A ring of 18 squares around 1/4 of a flux quantum

· A B · · ·
· C D E F G
H I ○ ○ J ·
K L ○ M N ·
· O P Q R ·

A flux f = 1/4 threads the hole ○, and the lettered unit squares are field-free, with Neumann walls. Bound the lowest eigenvalue λ₁ of the continuum magnetic Laplacian.

Bounds, including those on the difference between two levels, are rounded outwards (lower ones down, upper ones up). Gaps and that difference come from the printed bounds.

For an upper bound, let ψ have constant modulus, and let its phase change only across the strips from the hole to the outside: E, J and P of length 1; BD, HI, KL, MN and MQ of length 2. They cross at right angles in M, and add like resistors, to Σ1/length = 11/2, so λ₁ ≤ (π/2)²/(18×11/2) ≤ 0.0250.

From below, split ψ into its means on the squares and a remainder, which costs at least π². That gives 1/λ₁ ≤ 1/a + 1/π², where a is the lowest level of the squares' graph Laplacian, with the phase π/2 on OP. Less 0.0129, that matrix has these Gaussian pivots:

square | neighbours | diagonal | pivot
A | B C | 1.9871 | 1.987
B | A D | 1.9871 | 1.484
C | A D I | 2.9871 | 2.313
D | B C E | 2.9871 | 1.538
E | D F | 1.9871 | 1.337
F | E G J | 2.9871 | 2.239
G | F | 0.9871 | 0.540
H | I K | 1.9871 | 1.987
I | C H L | 2.9871 | 1.663
J | F N | 1.9871 | 1.140
K | H L | 1.9871 | 1.327
L | I K O | 2.9871 | 1.074
M | N Q | 1.9871 | 1.987
N | J M R | 2.9871 | 1.573
O | L P | 1.9871 | 1.038
P | O Q | 1.9871 | 1.024
Q | M P R | 2.9871 | 1.340
R | N Q | 1.9871 | 0.0011

All 18 are positive, so a > 0.0129 and λ₁ ≥ 0.0128. On Crouzeix–Raviart triangles of diameter h:

h | edges | Liu's bound | linear Ritz | gap/Ritz | time
1 | 123 | 0.0143 | 0.0185 | 23% | 20 ms
1/2 | 462 | 0.0153 | 0.0171 | 11% | 40 ms
1/4 | 1788 | 0.01584 | 0.01650 | 4.0% | 70 ms
1/8 | 7032 | 0.01603 | 0.01630 | 1.7% | 0.3 s

Given Liu's bound on a higher level, Lehmann–Goerisch with quartic elements encloses two.

f | graph bound | given | λ₁ | λ₂ | strips' bound
1/12 | 0.00143 | λ₃ ≥ 0.291 | 0.001806 to 0.001807 | 0.1958 to 0.1959 | π²/3564 ≤ 0.00277
1/6 | 0.00577 | λ₃ ≥ 0.322 | 0.007208 to 0.007210 | 0.1681 to 0.1682 | π²/891 ≤ 0.0111
1/4 | 0.0128 | λ₃ ≥ 0.358 | 0.01615 to 0.01616 | 0.1392 to 0.1393 | π²/396 ≤ 0.0250
1/3 | 0.0227 | λ₃ ≥ 0.395 | 0.02855 to 0.02856 | 0.1119 to 0.1120 | 4π²/891 ≤ 0.0444
5/12 | 0.0350 | λ₃ ≥ 0.43 | 0.04411 to 0.04412 | 0.08716 to 0.08717 | 25π²/3564 ≤ 0.0693
1/2 | 0.0460 | λ₃ ≥ 0.453 | 0.05838 to 0.05839 | 0.06979 to 0.06981 | π²/99 ≤ 0.0997

At f = 1/2 they avoid crossing by 0.0114 to 0.0115, and the lower quartic state has these probabilities, in percent and uncertified:

   · 11.0 10.3    ·    ·    ·
   · 10.5  9.3  6.2  3.6  3.5
 9.8  9.6    ○    ○  1.4    ·
 9.0  7.7    ○  0.1  0.1    ·
   ·  5.1  2.3  0.4  0.1    ·